9 repelling beads joined by 8 springs into a tree

Classical beads a to i move in a plane. Each of the springs ab, bc, bi, cd, de, dg, ef, gh has the energy r²/2, and each of the 36 pairs of beads adds 1/r², r being their distance. Springs can cross. Enclose the lowest energy E₀.

Bounds are rounded outwards (lower ones down, upper ones up), the best c down, and energies in other dimensions up. Unless stated otherwise, gaps come from the printed bounds.

For any w > 0, 1/r² ≥ m(w) − wr²/2 with m = √(2w), and equality at w = 2/r⁴. Giving each pair a weight w leaves Σ m(w) plus a quadratic form in the positions, with the matrix Ω = L − L(w), where L is the springs' graph Laplacian and L(w) that of the weights. So Ω ⪰ 0 proves E₀ ≥ Σ m(w).

Equal weights. The degrees are 1, 3, 2, 3, 2, 1, 2, 1, 1, and det(λ − L) = λ(λ − 1)(λ² − 3λ + 1)(λ⁵ − 12λ⁴ + 51λ³ − 91λ² + 62λ − 9). Its lowest nonzero root, 0.19529, must cover the eigenvalue 9w of L(w), so w = 0.02169 (rounded down) and E₀ ≥ 7.49.

Paths. There are 8, 9, 8, 7, 4 pairs at graph distances D = 1, 2, 3, 4, 5. Try w = c/D⁴. By Cauchy–Schwarz a pair's r² is at most D times the sum of r² along a shortest path, so it loads each spring there by c/D³, shared equally among such paths. The loads, divided by c, are
cd: 1 + 3/8 + 6/27 + 6/64 + 4/125 = 1.723
bc: 1 + 3/8 + 4/27 + 6/64 + 4/125 = 1.6489
de dg: 1 + 3/8 + 4/27 + 4/64 + 2/125 = 1.6016
ab bi: 1 + 2/8 + 1/27 + 2/64 + 2/125 = 1.3343
ef gh: 1 + 1/8 + 2/27 + 2/64 + 2/125 = 1.2463
Loads up to 1 keep Ω ⪰ 0, so c ≈ 0.5804. The unrounded c gives m ≈ 1.0774, 0.2693, 0.1197, 0.0673, 0.0431 and E₀ ≥ 12.64. Testing Ω directly allows c = 0.662, for 13.50.

Free weights. E is convex in the Gram matrix of the beads, so its minimum in 8 dimensions is easy to find, and its unrounded distances give the best w, here rounded down.
pairs | D | r | w | m | r in 2D
ab bi | 1 | 1.297 | 0.705 | 1.1874 | 1.30
bc | 1 | 1.392 | 0.532 | 1.0315 | 1.39
cd | 1 | 1.411 | 0.504 | 1.0040 | 1.41
de dg | 1 | 1.374 | 0.561 | 1.0592 | 1.37
ef gh | 1 | 1.257 | 0.8 | 1.2649 | 1.26
ac ci | 2 | 2.401 | 0.0601 | 0.3467 | 2.41
ai | 2 | 2.087 | 0.105 | 0.4583 | 2.08
bd | 2 | 2.803 | 0.0324 | 0.2546 | 2.80
ce cg | 2 | 2.446 | 0.0558 | 0.3341 | 2.45
df dh | 2 | 2.631 | 0.0417 | 0.2888 | 2.63
eg | 2 | 2.307 | 0.0706 | 0.3758 | 2.30
ad di | 3 | 3.723 | 0.0104 | 0.1442 | 3.73
be bg | 3 | 3.732 | 0.0103 | 0.1435 | 3.74
cf ch | 3 | 3.609 | 0.0117 | 0.1530 | 3.61
eh fg | 3 | 3.419 | 0.0146 | 0.1709 | 3.41
ae ag ei gi | 4 | 4.591 | 0.0045 | 0.0949 | 4.34–4.86
bf bh | 4 | 4.790 | 0.0038 | 0.0872 | 4.80
fh | 4 | 4.382 | 0.00542 | 0.1041 | 4.36
af ah fi hi | 5 | 5.585 | 0.00205 | 0.0640 | 5.18–5.99
Ω has the diagonal 0.106, 0.997, 0.709, 1.237, 0.479, 0.119, 0.479, 0.119, 0.106, and exact elimination finds only the positive pivots 0.106, 0.179, 0.169, 0.272, 0.230, 0.003, 0.009, 0.0002. So E₀ ≥ 14.223. Weights of 14 digits (<0.01 s) give 14.2315, and with the best of 150 descents in 2D,
14.2315 ≤ E₀ ≤ 14.2369.

Relative to the upper bound, the gap is 47% with equal weights, 11% with paths, 5.2% with the best c and 0.038% with free weights. The relaxed optimum spans 3 dimensions (numerically), with Σx² = 35.4, 12.3, 2.18 along its principal axes. The trial has Σx² = 35.6, 14.3. Of the gap, from unrounded values, 0.3% is the quadratic form Ω, and the tangents lose 99.7%, led by the rows of af (52.0%) and ae (46.5%). The best energies found in 1D (19.7715) and in 3D (14.2316) obey the same bound.